Two qubits with YY coupling, and one mode with tilted coupling

With Pauli matrices X, Y, Z and an untruncated oscillator a, in units of a's quantum,
H = 1.5Z₁ + 3Z₂ + 0.5Y₁Y₂ + a†a + (X₁ + 0.5(Z₁ + X₂) + 0.25Z₂)(a + a†).
Bound the ground energy E from below, by sums of squares and by constraints on the ground state's moments.

Bounds are rounded outwards (lower ones down, upper ones up). Gaps and percentages come from the printed numbers, unless stated otherwise.

H is real. A Ritz state with up to 16 quanta gives E ≤ −6.08242218, which is S ≈ 1.55 below the uncoupled level at −4.528. Dropping the square A†A with A = X₁ + 0.5(Z₁ + X₂) + 0.25Z₂ + a leaves −1.5625 + 1.5Z₁ + 3Z₂ − X₁X₂ − 0.5(X₁Z₂ − Y₁Y₂ + Z₁X₂) − 0.25Z₁Z₂, so E ≥ −6.6343, a gap of 0.36 S.

Any other squares A†A may be dropped too, if what remains acts on the qubits alone. Letting A combine a, a† and qubit operators of the same symmetry gives −6.1046, closing 96% of that gap. Further terms in A, the best pair first, with the runners-up in brackets:
X₁a and X₁a†: −6.0859, 99% closed (in their place, the pair with X₁Z₂a would reach about −6.0886 and that with X₂a −6.0947).
iY₁a and iY₁a†: −6.08260, 99.97% closed (in their place, the pair with Z₁a would reach about −6.08260 and that with iY₁Z₂a −6.08334).

Pruned and rounded, such a certificate is H = R + Σ Qᵢⱼvᵢ†vⱼ, with Q positive semidefinite and given by its lower triangle:
v = (X₁, Z₁, X₂, iY₂, Z₂, iY₁Z₂, iZ₁Y₂, Z₁Z₂, a, a†),
Q = [1.105; 0.456, 0.275; 0.686, 0.165, 0.598; −0.65, −0.088, −0.661, 0.773; 0.257, 0.122, 0.138, −0.118, 0.065; 0.618, 0.084, 0.626, −0.732, 0.112, 0.698; −0.151, −0.02, −0.153, 0.179, −0.027, −0.17, 0.044; 0.14, −0.066, 0.262, −0.348, 0.009, 0.331, −0.081, 0.202; 0.871, 0.506, 0.337, −0.202, 0.231, 0.192, −0.047, −0.103, 0.942; 0.129, −0.006, 0.163, −0.202, 0.019, 0.192, −0.047, 0.103, 0, 0.058].
Expanding reproduces H's terms with oscillators, here up to adjoints:
X₁a: 0.871 + 0.129 = 1
Z₁a: 0.506 − 0.006 = 0.5
X₂a: 0.337 + 0.163 = 0.5
Z₂a: 0.231 + 0.019 = 0.25
a†a: 0.942 + 0.058 = 1
iY₂a: 0.202 − 0.202 = 0
iY₁Z₂a: −0.192 + 0.192 = 0
iZ₁Y₂a: 0.047 − 0.047 = 0
Z₁Z₂a: −0.103 + 0.103 = 0
What remains is R = −3.818 − 0.662X₁ + 1.124Z₁ + 0.398X₂ + 1.81Z₂ − 1.032X₁X₂ − 0.682X₁Z₂ − 0.45Y₁Y₂ + 0.42Z₁X₂ + 0.686Z₁Z₂, whose lowest eigenvalue gives E ≥ −6.138. This short version closes 90% of the first gap.

Allowing every A that is linear in the oscillator is the same as minimizing ⟨H⟩ over moments of degree 2 with all ⟨A†A⟩ ≥ 0, and gives −6.0824258. An eigenstate also has ⟨[H, O]⟩ = 0, which that optimum violates. Of the most violated cases, these four gain most, with shares from unrounded bounds:
[H, Z₁a] = −0.5 − iY₁ − 0.5Z₁X₂ − 0.25Z₁Z₂ − Z₁a + iX₁Y₂a − 2i(Y₁a² + Y₁a†a) has the mean −2.7e-4. Imposed alone, it closes under 1% of what is left.
[H, Z₁Z₂a] = −0.25Z₁ − 0.5Z₂ − iY₁Z₂ − 0.5iZ₁Y₂ − Z₁Z₂a − 2i(Y₁Z₂a² + Y₁Z₂a†a) − i(Z₁Y₂a² + Z₁Y₂a†a) has the mean 2.2e-4. Imposed alone, it closes under 1% of what is left.
[H, Z₁X₂a] = −0.5(Z₁ + X₂) − iY₁X₂ + 0.25iZ₁Y₂ − Z₁X₂a + 6iZ₁Y₂a − 2i(Y₁X₂a² + Y₁X₂a†a) + 0.5i(Z₁Y₂a² + Z₁Y₂a†a) has the mean 2.1e-4. Imposed alone, it closes under 1% of what is left.
[H, iY₁a] = 0.5X₁ − Z₁ − 0.5iY₁X₂ − 0.25iY₁Z₂ + 3X₁a − iY₁a + X₁a² + X₁a†a − 2(Z₁a² + Z₁a†a) has the mean −3.1e-4. Imposed alone, it closes under 1% of what is left.
A ground state has ⟨O†[H, O]⟩ ≥ 0 as well, since O cannot lower its energy. One case limits the fourth moment:
O = a²: ⟨2X₁a†²a + Z₁a†²a + X₂a†²a + 0.5Z₂a†²a + 2a†²a²⟩ ≤ 0.

In the table O runs over the products whose commutator fits the degree, and ⟨Oᵢ†[H, Oⱼ]⟩ is a positive matrix. A row keeps the bound from a subset of its constraints if that came out higher.
constraints | moments | lower bound | gap/S | time
degree 2: squares | 51 | −6.0824258 | 2.3e-6 | 20 ms
and [H, O] | 51 | −6.08242286 | 4.4e-7 | 20 ms
and O†[H, O] | 51 | −6.08242278 | 3.9e-7 | 40 ms
degree 4: squares alone | 125 | −6.0824258 | 2.3e-6 | 40 ms
and O†[H, O] for O = a² | 125 | −6.0824245 | 1.5e-6 | 60 ms
and [H, O] | 125 | −6.08242236 | 1.2e-7 | 60 ms
and O†[H, O] | 125 | −6.08242236* | 1.2e-7 | 0.3 s
*Proved, but the solver was too inaccurate to tell whether these constraints give more.
Squares of degree 4 alone gain nothing, as their quartic terms cannot cancel. The solver's residuals are bounded with the ground state's ‖aᵏψ‖ ≤ 2.25ᵏ, which follows from taking those powers for O. Maximizing ⟨H⟩ under the last row's constraints gives E ≤ −6.0824197 with no trial state.

With ⟨H⟩ held below the Ritz bound, the sixth row encloses these moments of the equal mixture of ground states:
moment | first row's optimum (uncertified) | proved
⟨Z₁⟩ | −0.726 | [−0.7258, −0.7257]
⟨Z₂⟩ | −0.930 | [−0.9296, −0.9295]
⟨Y₁Y₂⟩ | −0.064 | [−0.0639, −0.0638]
⟨X₁a⟩ | −1.020 | [−1.0197, −1.0196]
⟨Z₁a⟩ | −1.017 | [−1.0169, −1.0168]
⟨X₂a⟩ | −0.553 | [−0.5530, −0.5529]
⟨Z₂a⟩ | −1.329 | [−1.3295, −1.3294]
⟨a²⟩ | 2.137 | [2.1369, 2.1370]
⟨a†a⟩ | 2.101 | [2.1007, 2.1008]